Choosing N-representability conditions beyond P, Q and G: 6 electrons in 6 orbitals of acrylamide with its C2–C3 bond stretched to 2.70 Å

Acrylamide (C₃H₅NO, SMILES C=CC(N)=O, with its heavy atoms numbered from the left), with its C2–C3 bond stretched from 1.49 to 2.70 Å. Bond lengths in Å: C1–C2 1.32; C3–O 1.21. We keep 6 electrons in 6 atom-centred combinations of RHF/6-31G orbitals, and freeze the other 32. They are 1 = p(C3), 2 = p(O), 3 = sp(C2→C3), 4 = sp(C3→C2), 5 = p(C1), 6 = p(C2).

H = Σ h_pq E_pq + ½ Σ (pq|rs)(E_pq E_rs − δ_qr E_ps), where E_pq = a_p†a_q + b_p†b_q, and a and b annihilate up and down electrons. Our bounds are for this finite model, defined by these rounded integrals, with h_pq = h_qp, (pq|rs) = (qp|rs) = (rs|pq) and all others zero. All energies are in millihartree.
h11 = −1719, h22 = −1887, h33 = −1860, h44 = −1954, h55 = −1395, h66 = −1685, h12 = −175, h16 = −8, h25 = −1, h26 = 2, h34 = −92, h56 = −134
(11|11) = 606, (11|22) = 357, (11|33) = 233, (11|44) = 534, (11|55) = 142, (11|66) = 187, (22|22) = 802, (22|33) = 205, (22|44) = 329, (22|55) = 127, (22|66) = 147, (33|33) = 556, (33|44) = 290, (33|55) = 293, (33|66) = 508, (44|44) = 648, (44|55) = 171, (44|66) = 233, (55|55) = 610, (55|66) = 329, (66|66) = 615
(12|12) = 5, (13|13) = 1, (14|14) = 59, (23|23) = 3, (24|24) = 2, (34|34) = 8, (35|35) = 2, (36|36) = 38, (45|45) = 1, (46|46) = 1, (56|56) = 6
(11|12) = −2, (11|16) = −4, (11|34) = −10, (11|56) = −1, (22|12) = −3, (22|16) = −2, (22|34) = −30, (33|12) = −1, (33|16) = −1, (33|26) = 1, (33|34) = −1, (33|56) = −13, (44|12) = −5, (44|16) = −1, (44|56) = −2, (55|12) = 1, (55|16) = −1, (55|26) = 1, (55|34) = −3, (55|56) = −13, (66|16) = −2, (66|26) = 2, (66|34) = −4, (66|56) = −12
(12|34) = 1, (13|14) = 2, (13|36) = 1, (14|23) = 1, (14|24) = −3, (14|36) = 4, (14|46) = 1, (16|34) = 1, (23|24) = −2, (34|56) = 1, (35|36) = −3

How cheaply can we bound the energy E of the lowest singlet to within 0.3? The variational 2-RDM (two-electron reduced density matrix) lower bound, or bootstrap, is a semidefinite program. Its unknowns are the one- and two-body moments (expectation values), and it minimizes ⟨H⟩ under conditions that the true state meets. The moments that it finds, the minimizer, need not be those of any state. They can be taken real, and averaged over spin rotations and the changes of orbitals' signs that leave H unchanged. We start with the sum rules ⟨N⟩ = 6, ⟨E_pq N⟩ = 6⟨E_pq⟩ and ⟨S²⟩ = 0, and with ⟨O†O⟩ ≥ 0 for every O that removes two electrons (the P condition), adds two (Q) or moves one (G). At each step we try further conditions, going on to larger ones, up to a limit, if none gains much. We shortlist them by their results, and from that list keep the cheapest that meets the target, or else the cheapest that gains at least three quarters as much as the best.

For orbital 1, say, α1 = a1†a1, β1 = b1†b1, α1′ = 1 − α1, n1 = E11, m1 = 2 − n1, q1 = n1 − 1, S1 is its spin, and s1 projects on single occupation. A configuration lists the number of electrons in each orbital. The upper bound comes from a trial state, here the lowest singlet eigenvector, at −7127.018. Its main configurations, with their weights rounded down, are 111111 26.8%, 021111 22.0%, 020211 6.9%, 111120 6.2%, 110211 5.6%, 111102 5.0%. Numbers are computed in floating point unless they are called proved. Proved bounds are rounded outwards. Unproved energies and gains can be off by 1 in their last digit, as we round them so that they add up. Working uses the printed numbers, an expectation value given without working uses the unrounded moments, and a 0 may be a small number rounded.

Step 1. P, Q and G give −7133.054, which leaves a gap of 6.036. We show a few of the moments, rounded, in units of 10⁻⁴. We mostly pick ones that differ a lot from the trial state's, or that a test below depends on.
moment | meaning | trial state | minimizer
q1q4 | excess electrons in p(C3) times excess electrons in sp(C3→C2) | −636 | −766
q4q6 | excess electrons in sp(C3→C2) times excess electrons in p(C2) | 233 | 339
S1·S4 | spin correlation of p(C3) and sp(C3→C2) | 292 | 393
S3·S6 | spin correlation of sp(C2→C3) and p(C2) | 321 | 491
S4·S5 | spin correlation of sp(C3→C2) and p(C1) | 319 | 483
E61 | an electron from p(C3) to p(C2) | 331 | 466
E41² | a pair from p(C3) to sp(C3→C2) | −136 | −248
Against the trial state, the minimizer changes the terms of H that move no electrons by −9.78. Among the others, it saves most on moving a pair from p(C3) to sp(C3→C2) (−0.66), then an electron from p(C3) to p(C2) (−0.46), then a pair from sp(C2→C3) to p(C2) (−0.43).

To find the numbered tests, we scan thousands of simple inequalities at the minimizer, and pick a few that it breaks, favouring short ones with a large estimated gain.

Erdahl's T2 condition is ⟨O†O + OO†⟩ ≥ 0 for any sum O of products of a creator followed by two annihilators. The three-body terms cancel.
(1) This tests the amplitude for moving two electrons from sp(C2→C3) and p(C1) to sp(C3→C2) and p(C2) with the T2 operators u = E63a4, v = E54a4 and w = E64a3, writing (u,v) for ⟨u†v + vu†⟩.
(u,u) = ⟨½ + ½ q3q4 − ½ q3q6 − ½ q4q6 − 2 S3·S6⟩ = 5000 + ½(−2760) − ½(−339) − ½(339) − 2(491) = 2638
(v,v) = ⟨½ − ½ s4 − ½ q4q5⟩ = 5000 − ½(7237) − ½(−314) = 1538.5
(w,w) = ⟨½ + ½ q3q4 − ½ q3q6 − ½ q4q6 − 2 S4·S6⟩ = 5000 + ½(−2760) − ½(−339) − ½(339) − 2(−490) = 4600
(u,v) = ⟨½ E63E45⟩ = ½(−4016) = −2008
(u,w) = ⟨−¼ − ¼ q3q4 + ¼ q3q6 + ¼ q4q6 − S3·S4 + S3·S6 + S4·S6⟩ = −2500 − ¼(−2760) + ¼(−339) + ¼(339) − (−5416) + 491 + (−490) = 3607
(v,w) = ⟨−½ E43E65 − ½ E63E45⟩ = −½(8880) − ½(−4016) = −2432
For O = 2u + v − w, (O,O) = 4(2638) + 1538.5 + 4600 + 4(−2008) − 4(3607) − 2(−2432) = −905.5, which is impossible. The trial state gives 271. Mixing in 905.5/1176.5 ≈ 77% of the trial state would repair it, so alone it can close at most that much of the gap.

T1 is like T2, but for products of three annihilators.
(2) This tests the spins and occupations of p(C3), p(O) and sp(C3→C2) with the T1 operators u = a1a2b4, v = a3b3a4 and w = a1b2a4.
(u,u) = ⟨α1α2β4 + α1′α2′β4′⟩ = ⟨¼ + ¼ q1q2 + ¼ q1q4 + ¼ q2q4 + ⅓ S1·S2 − ⅓ S1·S4 − ⅓ S2·S4⟩ = 2500 + ¼(−4726) + ¼(−766) + ¼(739) + ⅓(−3926) − ⅓(393) − ⅓(−398) = 4.75
(v,v) = ⟨α3β3α4 + α3′β3′α4′⟩ = ⟨½ − ½ s3 + ½ q3q4⟩ = 5000 − ½(7240) + ½(−2760) = 0
(w,w) = ⟨α1β2α4 + α1′β2′α4′⟩ = ⟨¼ + ¼ q1q2 + ¼ q1q4 + ¼ q2q4 − ⅓ S1·S2 + ⅓ S1·S4 − ⅓ S2·S4⟩ = 2500 + ¼(−4726) + ¼(−766) + ¼(739) − ⅓(−3926) + ⅓(393) − ⅓(−398) ≈ 2884
(u,v) = 0
(u,w) = ⟨−a2†b4†b2a4⟩ = ⟨⅔ S2·S4⟩ = ⅔(−398) ≈ −265
(v,w) = ⟨a3†b3†b2a1⟩ = ⟨½ E31E32⟩ = ½(271) = 135.5
For O = 10u − 5v + w, (O,O) = 100(4.75) + 25(0) + 2884 − 100(0) + 20(−265) − 10(135.5) = −3296, which is impossible. The trial state gives 861.

T2′ extends T2 by letting each of its two squares add its own single annihilators, on any of the same orbitals, to O. Braces limit O to some orbitals. Three sets in braces give the orbitals for each of O's three factors. Doublet or quartet limits O to that spin. Occupation probabilities are only the diagonal of a density matrix: each pattern of up and down electrons on the orbitals gets a nonnegative probability.
A condition's cost is its number of Lagrange multipliers: one for an equation or inequality, and r(r + 1)/2 for each spin block with r rows, which makes 2034 for P, Q and G. Its least eigenvalue is that of its matrix at the current minimizer, in the moments' units, with a row for each distinct product of operators. Its gain is the rise in the bound when we add it and solve again. Higher moments are chosen to make the least eigenvalue as large as possible, even where kept conditions share them.
To search for good orbitals for a type of condition, we estimate the gains of many choices, solve with up to three of the most promising, and list the best. Other candidates may just take the orbitals of a numbered test. In all we solve with 21 conditions, and list 10.
condition | cost | least eigenvalue | gain
(1) alone | 1 | – | 0.601
(1) with any coefficients | 6 | −158 | 0.605
(2) with any coefficients | 6 | −27 | 0.764
T2 on {5,6}†{4}{3,4} | 24 | −63 | 0.665
T1 on {4}{1,3}{2,3} | 34 | −41 | 0.783
doublet T1 on {4}{1,5}{2,6} | 36 | −37 | 0.954
occupation probabilities of {1,3,4} | 36 | −0.14 | 0.007
T1 on {1,2,4} | 37 | −41 | 0.649
quartet T1 on {1,2,3,4,6} | 55 | −10 | 0.094
T2′ on {3,4}†{6}{5,6} | 108 | −60 | 0.696
We keep (2) with any coefficients, and the gap falls to 5.272.

Step 2.
moment | meaning | trial state | minimizer
q3q6 | excess electrons in sp(C2→C3) times excess electrons in p(C2) | −236 | −339
q4q6 | excess electrons in sp(C3→C2) times excess electrons in p(C2) | 233 | 327
S3·S6 | spin correlation of sp(C2→C3) and p(C2) | 321 | 508
S4·S5 | spin correlation of sp(C3→C2) and p(C1) | 319 | 509
E61 | an electron from p(C3) to p(C2) | 331 | 536

(3) This tests the amplitude for moving two electrons from sp(C2→C3) and p(C1) to sp(C3→C2) and p(C2) with the T2 operators u = E45a6, v = E36a6 and w = E46a5.
(u,u) = ⟨½ − ½ q4q5 − ½ q4q6 + ½ q5q6 − 2 S4·S5⟩ = 2505
(v,v) = ⟨½ − ½ s6 − ½ q3q6⟩ = 1654
(w,w) = ⟨½ − ½ q4q5 − ½ q4q6 + ½ q5q6 − 2 S4·S6⟩ = 4530
(u,v) = ⟨½ E63E45⟩ = −1998
(u,w) = ⟨−¼ + ¼ q4q5 + ¼ q4q6 − ¼ q5q6 + S4·S5 + S4·S6 − S5·S6⟩ = 3510
(v,w) = ⟨−½ E43E65 − ½ E63E45⟩ = −2440
For O = 2u + v − w, (O,O) = 4(2505) + 1654 + 4530 + 4(−1998) − 4(3510) − 2(−2440) = −948, which is impossible. The trial state gives 164. So alone it can close at most 948/1112 ≈ 85% of the gap.

(4) This tests the amplitude for moving two electrons from sp(C2→C3) and p(C1) to sp(C3→C2) and p(C2) with the T1 operators u = a3a4b6, v = a3b3a5 and w = b3a4a6.
(u,u) = ⟨α3α4β6 + α3′α4′β6′⟩ = ⟨¼ + ¼ q3q4 + ¼ q3q6 + ¼ q4q6 + ⅓ S3·S4 − ⅓ S3·S6 − ⅓ S4·S6⟩ = 5
(v,v) = ⟨α3β3α5 + α3′β3′α5′⟩ = ⟨½ − ½ s3 + ½ q3q5⟩ = 1547
(w,w) = ⟨β3α4α6 + β3′α4′α6′⟩ = ⟨¼ + ¼ q3q4 + ¼ q3q6 + ¼ q4q6 − ⅓ S3·S4 − ⅓ S3·S6 + ⅓ S4·S6⟩ = 3266
(u,v) = ⟨−a4†b6†b3a5⟩ = ⟨−⅙ E43E65 − ⅓ E63E45⟩ = −147
(u,w) = ⟨−a3†b6†b3a6⟩ = ⟨⅔ S3·S6⟩ = 338
(v,w) = ⟨−a4†a6†a5a3⟩ = ⟨−⅙ E43E65 + ⅙ E63E45⟩ = −2145
For O = 4u − v − w, (O,O) = 16(5) + 1547 + 3266 − 8(−147) − 8(338) + 2(−2145) = −925, which is impossible. The trial state gives 292.

We solve with 24 conditions, and list 12.
condition | cost | least eigenvalue | gain
(3) alone | 1 | – | 0.476
(4) with any coefficients | 6 | −53 | 0.544
T1 on {3}{3,4}{5,6} | 24 | −70 | 0.679
T2 on {3,4}†{5}{5,6} | 24 | −67 | 0.584
occupation probabilities of {3,5,6} | 36 | −0.17 | 0.006
T1 on {3,4,6} | 37 | −43 | 0.313
quartet T1 on {1,3,4,5,6} | 55 | −15 | 0.100
T2′ on {1,2} | 81 | 2.0 | 0.000
T2′ on {3,4}†{5}{5,6} | 108 | −67 | 0.614
T1 on {3,4,5,6} | 220 | −74 | 1.245
quartet T2 on {2,4,5,6}†{3,5,6}{4,5,6} | 300 | −64 | 1.050
T2 on {3,4,6}†{5,6}{3,5,6} | 345 | −78 | 1.015
We keep T1 on {3,4,5,6}, and the gap falls to 4.027.

Step 3.
moment | meaning | trial state | minimizer
S1·S5 | spin correlation of p(C3) and p(C1) | 25 | −35
S2·S5 | spin correlation of p(O) and p(C1) | −30 | 22
E61 | an electron from p(C3) to p(C2) | 331 | 618
E41E32 | electrons from p(C3) to sp(C3→C2) and from p(O) to sp(C2→C3) | 126 | 283
E41E63 | electrons from p(C3) to sp(C3→C2) and from sp(C2→C3) to p(C2) | −196 | −634

(5) This tests the amplitude for moving two electrons from p(O) and sp(C2→C3) to p(C3) and sp(C3→C2) with the T1 operators u = a3a4b4, v = a1a2b4, w = b1a2a4 and x = a2b2a3.
(u,u) = ⟨α3α4β4 + α3′α4′β4′⟩ = ⟨½ − ½ s4 + ½ q3q4⟩ = 6
(v,v) = ⟨α1α2β4 + α1′α2′β4′⟩ = ⟨¼ + ¼ q1q2 + ¼ q1q4 + ¼ q2q4 + ⅓ S1·S2 − ⅓ S1·S4 − ⅓ S2·S4⟩ = 24
(w,w) = ⟨β1α2α4 + β1′α2′α4′⟩ = ⟨¼ + ¼ q1q2 + ¼ q1q4 + ¼ q2q4 − ⅓ S1·S2 − ⅓ S1·S4 + ⅓ S2·S4⟩ = 2361
(x,x) = ⟨α2β2α3 + α2′β2′α3′⟩ = ⟨½ − ½ s2 + ½ q2q3⟩ = 2045
(u,v) = ⟨a3†a4†a2a1⟩ = ⟨⅙ E31E42 − ⅙ E41E32⟩ = 9
(u,w) = ⟨a3†b4†b1a2⟩ = ⟨⅙ E31E42 + ⅓ E41E32⟩ = 150
(u,x) = ⟨a4†b4†b2a2⟩ = ⟨½ E42²⟩ = −39
(v,w) = ⟨−a1†b4†b1a4⟩ = ⟨⅔ S1·S4⟩ = 226
(v,x) = ⟨a1†b4†b2a3⟩ = ⟨⅙ E12E43 + ⅓ E42E13⟩ = −89
(w,x) = ⟨−a4†b1†b2a3⟩ = ⟨−⅓ E12E43 − ⅙ E42E13⟩ = −1671
For O = 8u + 7v − 2w − x, (O,O) = 64(6) + 49(24) + 4(2361) + 2045 + 112(9) − 32(150) − 16(−39) − 28(226) − 14(−89) + 4(−1671) = −1885, which is impossible. The trial state gives 1075.

(6) This tests the amplitude for moving two electrons from p(C3) and sp(C2→C3) to sp(C3→C2) and p(C2) with the T2′ operators u = E41a2, v = E42a1, w = E36a2 and x = a2E23.
(u,u) = ⟨½ + ½ q1q2 − ½ q1q4 − ½ q2q4 − 2 S1·S4⟩ = 1958
(v,v) = ⟨½ + ½ q1q2 − ½ q1q4 − ½ q2q4 − 2 S2·S4⟩ = 3386
(w,w) = ⟨½ − ½ q2q3 + ½ q2q6 − ½ q3q6 − 2 S3·S6⟩ = 4742
(x,x) = ⟨½ − ½ q2 + ½ s2 − 2 S2·S3⟩ = 4859
(u,v) = ⟨−¼ − ¼ q1q2 + ¼ q1q4 + ¼ q2q4 − S1·S2 + S1·S4 + S2·S4⟩ = 2526
(u,w) = ⟨E41E63⟩ = −634
(u,x) = ⟨E41E32⟩ = 283
(v,w) = ⟨−½ E41E63⟩ = 317
(v,x) = ⟨−½ E41E32⟩ = −141
(w,x) = ⟨E23E63⟩ = −52
For O = 12u − 9v + 2w − x, (O,O) = 144(1958) + 81(3386) + 4(4742) + 4859 − 216(2526) + 48(−634) − 24(283) − 36(317) + 18(−141) − 4(−52) = −16537, which is impossible. The trial state gives 19698. So alone it can close at most 16537/36235 ≈ 46% of the gap.

A triangle inequality says that the probabilities of an occupation pattern on three spin orbitals and of its opposite have a nonnegative sum.
We solve with 16 conditions, and list 8.
condition | cost | least eigenvalue | gain
(6) alone | 1 | – | 0.102
T1 on {1,3}{2,4}{2,4} | 39 | −18 | 0.136
quartet T1 on {1,2,3,4,6} | 55 | −17 | 0.241
T2 on {3,4}†{1,2}{1,2,6} | 157 | −46 | 0.636
T1 on {1,2,3,4} | 220 | −38 | 0.954
quartet T2 on {2,4,5,6}†{3,5,6}{4,5,6} | 300 | −17 | 0.161
T2′ on {1,2}†{1,2}{3,4} | 336 | −23 | 0.483
all triangle inequalities | 440 | 0.25 | 0.000
The last addition has cut the gain of quartet T2 on {2,4,5,6}†{3,5,6}{4,5,6} from 1.050 to 0.161. We keep T1 on {1,2,3,4}, and the gap falls to 3.073.

Step 4.
moment | meaning | trial state | minimizer
q3q6 | excess electrons in sp(C2→C3) times excess electrons in p(C2) | −236 | −332
S1·S5 | spin correlation of p(C3) and p(C1) | 25 | −37
S2·S6 | spin correlation of p(O) and p(C2) | 28 | −31
S3·S5 | spin correlation of sp(C2→C3) and p(C1) | −352 | −449
E61 | an electron from p(C3) to p(C2) | 331 | 688
Against the trial state, the minimizer changes the terms of H that move no electrons by −4.38. Among the others, it saves most on moving an electron from p(C3) to p(C2) (−1.21), then a pair from p(C3) to sp(C3→C2) (−0.38).

(7) This tests the amplitude for moving two electrons from p(C3) and p(O) to p(C1) and p(C2) with the T1 operators u = a3a5a6, v = a1a2a3 and w = a2a3a6.
(u,u) = ⟨α3α5α6 + α3′α5′α6′⟩ = ⟨¼ + ¼ q3q5 + ¼ q3q6 + ¼ q5q6 + ⅓ S3·S5 + ⅓ S3·S6 + ⅓ S5·S6⟩ = 0
(v,v) = ⟨α1α2α3 + α1′α2′α3′⟩ = ⟨¼ + ¼ q1q2 + ¼ q1q3 + ¼ q2q3 + ⅓ S1·S2 + ⅓ S1·S3 + ⅓ S2·S3⟩ = 18
(w,w) = ⟨α2α3α6 + α2′α3′α6′⟩ = ⟨¼ + ¼ q2q3 + ¼ q2q6 + ¼ q3q6 + ⅓ S2·S3 + ⅓ S2·S6 + ⅓ S3·S6⟩ = 2496
(u,v) = ⟨a5†a6†a2a1⟩ = ⟨⅙ E51E62 − ⅙ E61E52⟩ = 12
(u,w) = ⟨a5†a2 − a5†a2α3 − a5†a2α6⟩ = ⟨⅙ E52 − ⅙ E52q3 − ⅙ E52q6 + ⅙ E32E53 + ⅙ E62E56⟩ = −83
(v,w) = ⟨−a6†a1 + a6†a1α2 + a6†a1α3⟩ = ⟨−⅙ E61 + ⅙ E61q2 + ⅙ E61q3 − ⅙ E21E62 − ⅙ E31E63⟩ = 151
For O = 16u − 11v + w, (O,O) = 256(0) + 121(18) + 2496 − 352(12) + 32(−83) − 22(151) = −5528, which is impossible. The trial state gives 707.

We can ask that a few orbitals have a positive reduced density matrix, with only the electron numbers and spins that the other orbitals can complete. Its higher moments are new unknowns, shared with any other condition on those orbitals. A density matrix has a row for each allowed state.
We solve with 22 conditions, and list 11.
condition | cost | least eigenvalue | gain
(7) alone | 1 | – | 0.225
(7) with any coefficients | 6 | −15 | 0.250
doublet T1 on {1,6}{5,6}{2,5,6} | 91 | −36 | 0.204
T2 on {3,4}†{1,2}{1,2,6} | 157 | −30 | 0.314
quartet T1 | 210 | −23 | 0.530
T2′ on {3,4}†{5,6}{1,5,6} | 372 | −30 | 0.314
T2 on {1,5,6}†{3,4}{5,6} | 378 | −28 | 0.397
T2 on {3,4,6}†{5,6}{1,3,6} | 681 | −32 | 0.548
doublet T1 on {1,2,3,4,5} | 820 | −38 | 0.745
density matrix of {1,3,5,6} | 860 | −1.2 | 1.162
T1 on {1,2,3,4,6} | 875 | −47 | 1.196
We keep the density matrix of {1,3,5,6}, and the gap falls to 1.911.

Step 5.
moment | meaning | trial state | minimizer
s2 | p(O) singly occupied | 5184 | 5191
S1·S5 | spin correlation of p(C3) and p(C1) | 25 | −2
S2·S6 | spin correlation of p(O) and p(C2) | 28 | −2
E61 | an electron from p(C3) to p(C2) | 331 | 493
E12E61 | electrons from p(O) to p(C3) and from p(C3) to p(C2) | 340 | 583

(8) This tests the amplitude for moving an electron from p(O) to p(C2) with the T1 operators u = a1a2b2, v = b2a3a4, w = a1b1a6 and x = b1a2a6.
(u,u) = ⟨α1α2β2 + α1′α2′β2′⟩ = ⟨½ − ½ s2 + ½ q1q2⟩ = 11
(v,v) = ⟨β2α3α4 + β2′α3′α4′⟩ = ⟨¼ + ¼ q2q3 + ¼ q2q4 + ¼ q3q4 − ⅓ S2·S3 − ⅓ S2·S4 + ⅓ S3·S4⟩ = 34
(w,w) = ⟨α1β1α6 + α1′β1′α6′⟩ = ⟨½ − ½ s1 + ½ q1q6⟩ = 2357
(x,x) = ⟨β1α2α6 + β1′α2′α6′⟩ = ⟨¼ + ¼ q1q2 + ¼ q1q6 + ¼ q2q6 − ⅓ S1·S2 − ⅓ S1·S6 + ⅓ S2·S6⟩ = 2588
(u,v) = ⟨a3†a4†a2a1⟩ = ⟨⅙ E31E42 − ⅙ E41E32⟩ = 10
(u,w) = ⟨−a6†b1†b2a2⟩ = ⟨−½ E12E62⟩ = 49
(u,x) = ⟨−a6†b1†b2a1⟩ = ⟨−⅙ E62 − ⅙ E62q1 − ⅓ E12E61⟩ = −137
(v,w) = 0
(v,x) = 0
(w,x) = ⟨a2†a1 − a2†a1β1 − a2†a1α6⟩ = ⟨−⅙ E21 + ½ E21m1 − ⅙ E21q6 + ⅙ E61E26⟩ = 1264
For O = 15u − 4v − w + x, (O,O) = 225(11) + 16(34) + 2357 + 2588 − 120(10) − 30(49) + 30(−137) + 8(0) − 8(0) − 2(1264) = −1344, which is impossible. The trial state gives 1060. So alone it can close at most 1344/2404 ≈ 56% of the gap.

We solve with 13 conditions, and list 7.
condition | cost | least eigenvalue | gain
(8) alone | 1 | – | 0.062
quartet T1 | 210 | −22 | 0.107
doublet T1 on {1,3,4}{2,4,6}{1,2,3,6} | 666 | −24 | 0.543
T2 on {1,2,6}†{3,4}{1,2,6} | 837 | −30 | 0.399
T1 on {1,2,3,4,6} | 875 | −36 | 0.586
density matrices of {1,3,4,5} and {1,3,4,6} | 1720 | −1.5 | 1.240
T2′ on {1,2,3,4,6}†{1,2}{1,3,4} | 2470 | −29 | 0.605
We keep the density matrices of {1,3,4,5} and {1,3,4,6}, and the gap falls to 0.671.

Step 6.
moment | meaning | trial state | minimizer
q1q5 | excess electrons in p(C3) times excess electrons in p(C1) | 22 | 67
q2q3 | excess electrons in p(O) times excess electrons in sp(C2→C3) | −632 | −663
S1·S2 | spin correlation of p(C3) and p(O) | −3850 | −3869
S2·S5 | spin correlation of p(O) and p(C1) | −30 | −14
E61 | an electron from p(C3) to p(C2) | 331 | 378

(9) This tests the amplitude for moving two electrons from p(C3) and sp(C2→C3) to sp(C3→C2) and p(C2) with the T1 operators u = a1a2a3 and v = a2a4a6.
(u,u) = ⟨α1α2α3 + α1′α2′α3′⟩ = ⟨¼ + ¼ q1q2 + ¼ q1q3 + ¼ q2q3 + ⅓ S1·S2 + ⅓ S1·S3 + ⅓ S2·S3⟩ = 3
(v,v) = ⟨α2α4α6 + α2′α4′α6′⟩ = ⟨¼ + ¼ q2q4 + ¼ q2q6 + ¼ q4q6 + ⅓ S2·S4 + ⅓ S2·S6 + ⅓ S4·S6⟩ = 2523
(u,v) = ⟨−a4†a6†a3a1⟩ = ⟨−⅙ E41E63 + ⅙ E61E43⟩ = 118
For O = 20u − v, (O,O) = 400(3) + 2523 − 40(118) = −997, which is impossible. The trial state gives 436. So alone it can close at most 997/1433 ≈ 70% of the gap.

Three-positivity is ⟨O†O⟩ ≥ 0 for every O with terms of degree one and three, with the three-body moments as new unknowns.
We solve with 10 conditions, and list 6.
condition | cost | least eigenvalue | gain
(9) alone | 1 | – | 0.017
(9) with any coefficients | 3 | −2.7 | 0.019
quartet T1 | 210 | −5.3 | 0.043
T1 on {1,2,3,4,6} | 875 | −5.1 | 0.091
three-positivity on {1,2,4} | 1094 | −17 | 0.360
T2′ on {1,2,3,4,6}†{1,2}{1,3,4} | 2470 | −48 | 0.380
We keep T2′ on {1,2,3,4,6}†{1,2}{1,3,4}, and the gap falls to 0.291.

These six additions cost 5496, and meet the target. Leaving out each addition in turn would lose 0.000, 0.000, 0.006, 0.871, 1.015 and 0.380. So T1 on {3,4,5,6}, the costliest that the target can spare, could now be dropped, which would save 220 and leave a gap of 0.291. For comparison, P, Q and G would leave 1.532 with all of T1 at a cost of 2695, or 0.253 with all of T2′ at a cost of 30201.

For the conditions that we kept, the Lagrange multipliers write H as a constant plus terms with nonnegative expectation values (a sum-of-squares certificate, too long to print). Rounding them and the trial state, checking in exact arithmetic and rounding the result outwards proves −7127.310 ≤ E ≤ −7127.018.
Evaluating the certificate in the trial state shows where the remaining gap is, rounded so as to add up: 0.034 in P, 0.006 in Q, 0.081 in G, 0.026 in T1 on {1,2,3,4}, 0.041 in the density matrix of {1,3,5,6}, 0.019 in the density matrices of {1,3,4,5} and {1,3,4,6} and 0.084 in T2′ on {1,2,3,4,6}†{1,2}{1,3,4}. The other conditions have under 0.001 each.